Spin conditions in density-matrix bounds: ClClN, (5e, 5o)

The model geometry is Cs, with these bond lengths in Å: N–Cl1 1.59; Cl1–Cl2 2.58. Angle: Cl2–Cl1–N 120°. H is the Coulomb Hamiltonian of 5 electrons in the 5 natural orbitals of a ²A″ CASSCF/cc-pVDZ solution, with 18 inner orbitals (14 a′, 4 a″) kept full. This finite model is defined by its integrals in double precision, and its lower bounds say nothing about the continuum.

Orbitals (Cs labels; main atomic weights):
1 (a′): σ(N–Cl1); Cl1 3p 51%, N 2p 45%
2 (a′): nonbonding; Cl2 3p 50%, N 2p 48%
3 (a″): N 2pπ
4 (a′): mixed; N 2p 45%, Cl2 3p 40%
5 (a′): σ*(N–Cl1); Cl1 3p 42%, N 2p 41%

The determinant Φ with occupations |22100⟩ and unpaired spins up lies at −973.1847 hartree. E is H's lowest doublet eigenvalue, in millihartree (mEh) from there, and −E will be called the correlation energy. How much does each way of imposing the spin tighten the lower bound, and can the bounds order the doublet and the quartet of this H?

Energy bounds are rounded outwards (lower ones down, upper ones up). The gaps and percentages that follow come from the printed numbers.

⟨H⟩ is linear in the one- and two-electron density matrices (the moments), so its minimum under conditions that every state obeys is a lower bound, here certified in interval arithmetic. The minimizing moments are called the optimum. With annihilators a, occupations n = a†a and their total N, ⟨B†B⟩ ≥ 0 for any linear combination B of monomials aa (D), a†a† (Q) or a†a (G). For aaa (T1) or a†aa (T2), the three-electron terms cancel in ⟨B†B + BB†⟩ ≥ 0. T2′ is ⟨B†B + CC†⟩ ≥ 0, where C is of type a†aa and B adds single annihilators to it.

Full CI (35 ²A″ functions) gives a state Ψ with the leading weights |22100⟩ 0.628, |20120⟩ 0.217, |21110⟩ 0.136, |02102⟩ 0.0075, |11111⟩ 0.0041, |00122⟩ 0.0033 and occupations 1.968, 1.416, 1.000, 0.584, 0.032. Ψ proves E ≤ −157.189 and is numerically exact, so a lower bound's gap to that is its own slack. The lowest quartet (⁴A″, led by |21110⟩ 0.981, |01112⟩ 0.013) is at most −139.408 and the lowest sextet (⁶A″, led by |11111⟩ 1.00) is at most 366.8.

With only ⟨X(N − 5)⟩ = 0, for X = 1 or a†a, every spin is admitted. ⟨X(S_z − 1/2)⟩ = 0 admits every S ≥ 1/2. ⟨S²⟩ = 3/4 can also be put on spin-averaged moments. One can also fix ⟨S²⟩ together with any S_z of the doublet. In the top component, S_z = 1/2, which is Ψ's and has 3 ↑ and 2 ↓ electrons, ⟨S₋S₊⟩ = 3/4 − 1/2×3/2 = 0, so ⟨XS₊⟩ = 0 as well.

Lower bounds on E, with gaps over the correlation energy:
imposed | moments | DQG | DQG+T1 | DQG+T1+T2′ | seconds | ⟨S²⟩ at DQG
no spin | 118 | −165.41 (5.2%) | −158.494 (0.83%) | −157.361 (0.11%) | 0.1/0.2/0.5 | 0.73
S², averaged | 118 | −165.41 (5.2%) | −158.407 (0.77%) | −157.361 (0.11%) | 0.1/0.2/0.5 | 0.75
S_z = 1/2 alone | 273 | −160.76 (2.3%) | −157.667 (0.30%) | −157.259 (0.045%) | 0.2/0.4/1.5 | 0.78
S², S_z = 1/2, S₊ | 273 | −160.54 (2.1%) | −157.642 (0.29%) | −157.242 (0.034%) | 0.2/0.4/1.4 | 0.75

The top component closes 59% of the averaged DQG gap.

With S_z = 1/2 alone, the DQG optimum breaks ⟨XS₊⟩ = 0 for X = a†₃↓a₃↑.
term of XS₊ | Ψ | that optimum
a†₁↑a†₃↓a₃↑a₁↓ | −0.001 | 0.000
a†₂↑a†₃↓a₃↑a₂↓ | −0.046 | −0.039
n₃↓ − n₃↑n₃↓ | 0.094 | 0.117
a†₃↓a†₄↑a₄↓a₃↑ | −0.046 | −0.037
a†₃↓a†₅↑a₅↓a₃↑ | −0.001 | 0.000
sum | 0.000 | 0.041

Even in the top component, the DQG optimum violates T1, for example on orbitals 1 [σ(N–Cl1)], 3 [N 2pπ] and 5 [σ*(N–Cl1)]. Take B₁ = a₃↓a₁↓a₁↑ and B₂ = a₅↓a₃↑a₁↓ (braces are anticommutators).
rounded mean of | Ψ | DQG
{B₁†, B₁} = n₁↑n₁↓n₃↓ + (1−n₁↑)(1−n₁↓)(1−n₃↓) = 1 − n₁↑ − n₁↓ − n₃↓ + n₁↑n₁↓ + n₁↑n₃↓ + n₁↓n₃↓ | 0.1020 | 0.1032
{B₂†, B₂} = n₁↓n₃↑n₅↓ + (1−n₁↓)(1−n₃↑)(1−n₅↓) | 0.0027 | 0.0003
{B₁†, B₂} = −[n₁↓ + (1−n₁↓)]a†₁↑a†₃↓a₅↓a₃↑ = −a†₁↑a†₃↓a₅↓a₃↑ | −0.0129 | −0.0188
In the last column the cross term's size exceeds the Cauchy–Schwarz limit √(0.1032×0.0003) = 0.0056. For B = B₁ + 4B₂, ⟨B†B + BB†⟩ = 0.1032 + 16×0.0003 − 8×0.0188 = −0.0424, against 0.0420 in Ψ. Alone, this 2×2 block gives E ≥ −160.37, closing 5.1% of the gap.

There too, the DQG optimum violates T2, for example on orbitals 1 [σ(N–Cl1)], 3 [N 2pπ] and 5 [σ*(N–Cl1)]. Take B₁ = a†₃↓a₅↑a₃↑ and B₂ = a†₅↓a₅↑a₁↑.
rounded mean of | Ψ | DQG
{B₁†, B₁} = n₃↑(1−n₃↓)n₅↑ + (1−n₃↑)n₃↓(1−n₅↑) = n₃↓ − n₃↑n₃↓ + n₃↑n₅↑ − n₃↓n₅↑ | 0.1046 | 0.1037
{B₂†, B₂} = n₁↑n₅↑(1−n₅↓) + (1−n₁↑)(1−n₅↑)n₅↓ | 0.0034 | 0.0003
{B₁†, B₂} = −[n₅↑ + (1−n₅↑)]a†₃↑a†₅↓a₃↓a₁↑ = −a†₃↑a†₅↓a₃↓a₁↑ | −0.0129 | −0.0188
In the last column the cross term's size exceeds the Cauchy–Schwarz limit √(0.1037×0.0003) = 0.0056. For B = B₁ + 4B₂, ⟨B†B + BB†⟩ = 0.1037 + 16×0.0003 − 8×0.0188 = −0.0419, against 0.0558 in Ψ. Alone, this 2×2 block gives E ≥ −160.27, closing 8.1% of the gap.

With averaged moments, the DQG optimum violates T1, for example on orbitals 2 [nonbonding], 3 [N 2pπ] and 4 [mixed]. Take B₁ = a₃↑a₂↓a₂↑ and B₂ = a₄↑a₃↓a₂↑.
rounded mean of | averaged Ψ | DQG
{B₁†, B₁} = n₂↑n₂↓n₃↑ + (1−n₂↑)(1−n₂↓)(1−n₃↑) = 1 − n₂↑ − n₂↓ − n₃↑ + n₂↑n₂↓ + n₂↑n₃↑ + n₂↓n₃↑ | 0.429 | 0.487
{B₂†, B₂} = n₂↑n₃↓n₄↑ + (1−n₂↑)(1−n₃↓)(1−n₄↑) | 0.093 | 0.015
{B₁†, B₂} = [n₂↑ + (1−n₂↑)]a†₂↓a†₃↑a₄↑a₃↓ = a†₂↓a†₃↑a₄↑a₃↓ | 0.193 | 0.155
In the last column the cross term's size exceeds the Cauchy–Schwarz limit √(0.487×0.015) = 0.085. For B = B₁ − 3B₂, ⟨B†B + BB†⟩ = 0.487 + 9×0.015 − 6×0.155 = −0.308, against 0.108 in the averaged Ψ.

The quartet is bounded with averaged moments and ⟨S²⟩ = 15/4. With the top component's bounds and the two trial energies, that encloses its height above the doublet.
conditions | quartet ≥ | at least | at most
DQG | −142.29 | −142.29 − (−157.189) = 14.899 | −139.408 − (−160.54) = 21.132
DQG+T1 | −139.518 | −139.518 − (−157.189) = 17.671 | −139.408 − (−157.642) = 18.234
DQG+T1+T2′ | −139.410 | −139.410 − (−157.189) = 17.779 | −139.408 − (−157.242) = 17.834
DQG proves that the doublet is the lower of the two in these orbitals, and the last rung pins the splitting to a width of 0.055, or 0.31% of the trial energies' difference.